Error bounds on the C–H midpoint density in H₂CCl⁺

H₂CCl⁺ is planar (yz), with C–Cl in that order along the twofold axis z. It has C–H = 1.10 Å, C–Cl = 1.60 Å and ∠HCCl = 119°. Ĥ is the Coulomb Hamiltonian of 10 electrons (14 more are frozen) in 9 orbitals: 6a₁² 2b₂² 7a₁² 2b₁² 3b₂² of Hartree–Fock (RHF) in cc-pVDZ, and the 4 virtual combinations closest to the STO-3G space. Its rounded integrals define a finite-basis problem, not the continuum one. Energies are in mEh, with totals counted from E(RHF) = −498.176 Eh. The Fock levels are 6a₁ −1178 (44% on C), 2b₂ −970 (55% on C), 7a₁ −915 (56% on Cl), 2b₁ −796 (82% on Cl), 3b₂ −742 (86% on Cl), 3b₁ −189 (82% on C), 8a₁ 124 (49% on C), 9a₁ 272 (53% on H) and 4b₂ 330 (58% on H). Percentages are uncertified weights of orbitals on sets of like atoms and, below, of vectors in excitations i → a of the RHF determinant (only the largest are listed).

ψ is the lowest of 1408 ¹A₁ states (in C₂v), and A is the C–H midpoint density, the density of all electrons halfway between those nuclei, averaged over the 2 such bonds (in a₀⁻³). Operators are projected on these states. Enclose ⟨A⟩ in ψ from the means E, a and standard deviations σ, Δ of Ĥ, A in trial states φ: Ritz vectors in the Hartree–Fock determinant's Krylov spaces. A sharp floor under the second level may be used. Bounds are rounded outwards. Widths are taken from the printed bounds; other table entries, intermediate steps and diagnostics use unrounded values.

As an exception, ratios quoted in the text come from the printed numbers. Bounds on sin θ are rounded up, and the worst-case cos θ down.

The one-electron matrix of A has the rounded eigenvalues 0 (×7), 0.0909, 0.1231, and the frozen electrons add 0.0131. Filling the unrounded ones from either end with 5 pairs gives A₋ = 0.013 ≤ A ≤ A₊ = 0.442. Shell by shell, RHF gives 0.01313 (frozen electrons) + 2×0.05247 (6a₁) + 2×0.07018 (2b₂) + 2×0.01790 (7a₁) + 2×0.01438 (3b₂) ≈ 0.3230. The determinant's Δ² = 2×0.0520² (2b₂ → 4b₂) + 2×0.0328² (6a₁ → 9a₁) + 2×0.0235² (3b₂ → 4b₂) + 2×0.0192² (7a₁ → 9a₁) + … ≈ 0.0970², and its σ² = 347² is 14% 7a₁ 2b₁ → 3b₁ 8a₁, 8.8% 2b₂² → 4b₂² and 6.6% 6a₁ 2b₂ → 9a₁ 4b₂. The second ¹A₁ level (82% 2b₁ → 3b₁), rounded down, is β = 226. A verified Cholesky factorization of Ĥ − β plus a rank-one term proves that only ψ lies below it (this step needs the whole matrix, and is not timed below).

Write ψ = φ cos θ + χ sin θ, with χ ⊥ φ. Any admixture of levels above β adds to the spread of φ's energy, so (Temple, Eckart) tan θ ≤ σ/(β − E), which for Krylov 2 is 132.4/(226 + 64.8): at worst, sin θ = 0.415 and cos θ = 0.9098. If B ⪰ 0 has mean b in φ, Cauchy–Schwarz gives ⟨B⟩ ≥ ⟨ψ|B|φ⟩²/b ≥ (b cos θ − Δ sin θ)²/b for a positive bracket (Weinhold). Here a = 0.3211 and Δ = 0.08775. For B = A − 0.013 the bracket is 0.3081×0.9098 − 0.08775×0.415 = 0.2439, so ⟨A⟩ ≥ 0.013 + 0.2439²/0.3081 ≈ 0.206. For B = 0.442 − A the bracket is 0.1209×0.9098 − 0.08775×0.415 = 0.0736, so ⟨A⟩ ≤ 0.442 − 0.0736²/0.1209 ≈ 0.398.

The same steps for each trial state, with the milliseconds taken to find it, give:
φ | dimension | ms | E | σ | a | Δ | sin θ ≤ | lower | upper
RHF | 1 | <0.1 | 0.0 | 347 | 0.3230 | 0.0970 | 0.839 | 0.037 | A₊
Krylov 2 | 2 | 4 | −64.8 | 132 | 0.3211 | 0.0878 | 0.415 | 0.206 | 0.398
Krylov 4 | 4 | 9 | −73.3 | 54.0 | 0.3190 | 0.0880 | 0.178 | 0.279 | 0.352
Krylov 6 | 6 | 13 | −74.9 | 37.0 | 0.3177 | 0.0888 | 0.122 | 0.292 | 0.341
Krylov 8 | 8 | 17 | −75.6 | 22.9 | 0.3169 | 0.0888 | 0.0759 | 0.301 | 0.331
Krylov 12 | 12 | 25 | −75.9 | 4.24 | 0.3169 | 0.0888 | 0.0141 | 0.3143 | 0.3195
Krylov 16 | 16 | 34 | −75.9 | 0.521 | 0.31699 | 0.0888 | 0.00173 | 0.31668 | 0.31731
Krylov 24 | 24 | 50 | −75.9 | 0.0158 | 0.316999 | 0.0888 | 5.25×10⁻⁵ | 0.316990 | 0.317009

The RHF value, 0.3230118, is first excluded by Krylov 12, and Krylov 24 proves that correlation in this space lowers ⟨A⟩ by 0.006002 to 0.006022 a₀⁻³. The width at Krylov 24 is 0.32% of 0.00601, the distance from RHF's 0.32301 to the uncertified true 0.31700.

Diagonalization (uncertified) gives E₀ = −75.88 and ⟨A⟩ = 0.3169994, and locates the slack. For some of the trial states, the table compares the bound on sin θ that an exact E₀ would allow with the true value, and then shows what the error χ is made of and how much it changes ⟨A⟩:
φ | E − E₀ | Eckart's √((E − E₀)/(β − E₀)) | true sin θ | χ | unsigned cosine of χ and (A − a)φ | linear term, sin 2θ ⟨χ, Aφ⟩ | ⟨A⟩ − a
Krylov 2 | 11 | 0.20 | 0.13 | 54% singles | 0.17 | −0.0037 | −0.0041
Krylov 4 | 2.6 | 0.093 | 0.082 | 79% singles | 0.13 | −0.0019 | −0.0020
Krylov 6 | 1.0 | 0.059 | 0.050 | 88% singles | 0.073 | −0.00066 | −0.00068
Krylov 8 | 0.28 | 0.031 | 0.021 | 86% singles | 0.029 | 0.00011 | 9.6×10⁻⁵
Krylov 12 | 0.0063 | 0.0046 | 0.0022 | 47% doubles | 0.18 | 7.3×10⁻⁵ | 7.3×10⁻⁵

At Krylov 4, the bound on sin θ is 2.2 times the truth: it allows for an error only 302 above E₀, while the root-mean-square excitation is 662.

With Krylov 24's sin θ ≤ 5.25×10⁻⁵, other observables are bounded too:
observable | range | RHF | a | Δ | lower | upper
quadrupole moment Θ_xx, ½Σq(3x² − r²) over all charges q, about the centre of nuclear charge (in ea₀²) | [−16.2, 19.1] | −3.3649 | −3.07914 | 3.98 | −3.07956 | −3.07871
dipole moment μ_z, Σqz over all charges q, about the centre of nuclear charge (in D) | [−21.6, 47.7] | −3.5714 | −2.7042 | 5.96 | −2.7049 | −2.7036

Varying C–Cl, with new orbitals, Krylov 24 gives:
C–Cl | β − E | σ | sin θ ≤ | range | a | Δ | lower | upper
1.40 Å | 412 | 0.00674 | 1.64×10⁻⁵ | [0.01, 0.441] | 0.3137413 | 0.0888 | 0.3137384 | 0.3137443
1.60 Å | 302 | 0.0158 | 5.25×10⁻⁵ | [0.013, 0.442] | 0.316999 | 0.0888 | 0.316990 | 0.317009
1.90 Å | 184 | 0.0364 | 0.000198 | [0.017, 0.444] | 0.319540 | 0.0895 | 0.319504 | 0.319576
2.20 Å | 110 | 0.158 | 0.00145 | [0.015, 0.445] | 0.31986 | 0.0902 | 0.31960 | 0.32013
2.60 Å | 59 | 1.82 | 0.0310 | [0.004, 0.444] | 0.320 | 0.0910 | 0.313 | 0.326

So ⟨A⟩ rises at each step up to 2.20 Å.